The third electron miniband of a GaAs/AlGaAs superlattice with seven layers in 28.2 nm

At zero in-plane momentum, an electron's envelope u(z) has H = −(d/dz) p (d/dz) + V, with p = (38.1/m) meV nm² for a relative mass m. These model layers repeat without end:

layer | material | d (nm) | V (meV) | m
1 | Al0.3Ga0.7As | 2.5 | 250 | 0.092
2 | GaAs | 6 | 0 | 0.067
3 | Al0.3Ga0.7As | 2 | 250 | 0.092
4 | GaAs | 6 | 0 | 0.067
5 | Al0.3Ga0.7As | 2.5 | 250 | 0.092
6 | GaAs | 8 | 0 | 0.067
7 | Al0.1Ga0.9As | 1.2 | 85 | 0.075

Enclose miniband 3 for all Bloch vectors, in meV.

All bounds are rounded outwards (lower ones down, upper ones up). Widths, gaps and percentages come from the printed bounds.

A free (Neumann) cut lets u jump, so it can only lower the levels. A hard (Dirichlet) one forces u = 0, and can only raise them. Neither leaves any dependence on the Bloch vector. Cutting all seven interfaces leaves boxes with levels V + p(jπ/d)², from j = 0 if free and j = 1 if hard. Here p ≈ 414, 569, 414, 569, 414, 569, 508 and pπ²/d² ≈ 654, 156, 1022, 156, 654, 87.7, 3482. Rounded outwards, the free levels start 0, 0, 0, 85 and the hard ones 88, 156, 156, 351.

Cutting through the middles of layers 1, 3 and 5 leaves three wells.

between layers | lowest free levels ≥ | lowest hard levels ≤
1 and 3 | 46.7, 193.4 | 78.7, 319.8
3 and 5 | 46.7, 193.4 | 78.7, 319.8
5 and 1 | 33.2, 128.7 | 43.0, 171.6

Sorted, these put miniband 3 in [46.7, 78.7] and miniband 4 above 128.7, which proves a gap between them.

Each level is certified by a count. A layer's solution with end values u and w gives ⟨H − E⟩ = a(u² + w²) − 2buw, where q = √(|E − V|/p), a = pq cot qd and b = pq/sin qd (hyperbolic if E < V). Adding these forms gives an exact Schur complement, a cyclic matrix in which neighbouring interfaces couple by −b (the last by +b if u is antiperiodic). So the levels below E number Σ ⌊qd/π⌋, over layers with E > V, plus that matrix's negative pivots (Wittrick–Williams).

By Floquet theory the bottom of miniband 3 is the third periodic level. At E = 69.1, with p and q unrounded in the later columns:

layer | E − V | q | qd | a | b
1 | −180.9 | 0.6609 | 1.652 | 294.57 | 108.89
2 | 69.1 | 0.3486 | 2.092 | −113.69 | 228.52
3 | −180.9 | 0.6609 | 1.322 | 315.61 | 157.14
4 | 69.1 | 0.3486 | 2.092 | −113.69 | 228.52
5 | −180.9 | 0.6609 | 1.652 | 294.57 | 108.89
6 | 69.1 | 0.3486 | 2.789 | −538.23 | 573.57
7 | −15.9 | 0.1769 | 0.212 | 429.67 | 420.17

From the interface before layer 1, the diagonal is 724.24, 180.88, 201.92, 201.92, 180.88, −243.66, −108.56 and the corner entry −420.17. These rounded entries have pivots 724, 165, −116, 416, 55.3, −458, 8.5, of the same signs as the exact ones, so the count is 0 + 2 = 2 and the bottom is above 69.1.

The top of miniband 3 is the third antiperiodic level. At E = 71.6:

layer | E − V | q | qd | a | b
1 | −178.4 | 0.6563 | 1.641 | 293.03 | 109.47
2 | 71.6 | 0.3548 | 2.129 | −126.01 | 237.90
3 | −178.4 | 0.6563 | 1.313 | 314.25 | 157.71
4 | 71.6 | 0.3548 | 2.129 | −126.01 | 237.90
5 | −178.4 | 0.6563 | 1.641 | 293.03 | 109.47
6 | 71.6 | 0.3548 | 2.839 | −645.71 | 676.51
7 | −13.4 | 0.1624 | 0.195 | 428.68 | 420.67

From the interface before layer 1, the diagonal is 721.71, 167.02, 188.24, 188.24, 167.02, −352.68, −217.03 and the corner entry 420.67. These rounded entries have pivots 722, 150, −188, 321, −9.6, 901, −46.5, of the same signs as the exact ones, so the count is 0 + 3 = 3 and the top is below 71.6.

Bisecting on the same count gives the levels for each choice of cut:

cut at | bottom ≥ | top ≤ | excess over the last row's width | time
every interface | 0 | 156 | 6320% | –
every barrier | 46.7 | 78.7 | 1217% | 0.3 s
middle of layer 1 only | 66.91 | 75.00 | 233% | 57 ms on average
middle of layer 2 only | 61.3 | 144.2 | 3312% | –
middle of layer 3 only | 53.6 | 71.6 | 641% | –
middle of layer 4 only | 61.9 | 143.5 | 3258% | –
middle of layer 5 only | 66.74 | 74.94 | 237% | –
middle of layer 6 only | 53.9 | 133.6 | 3180% | –
middle of layer 7 only | 69.12 | 71.64 | 3.7% | –
no cut | 69.13 | 71.56 | – | 36 ms

With no cut, the bottom is also at most 69.14 and the top at least 71.55, so the width lies in [2.41, 2.43]. Miniband 2 ends in [53.66, 53.67], so the gap below lies in [15.46, 15.48]. Miniband 4 starts in [144.82, 144.83], so the gap above lies in [73.26, 73.28].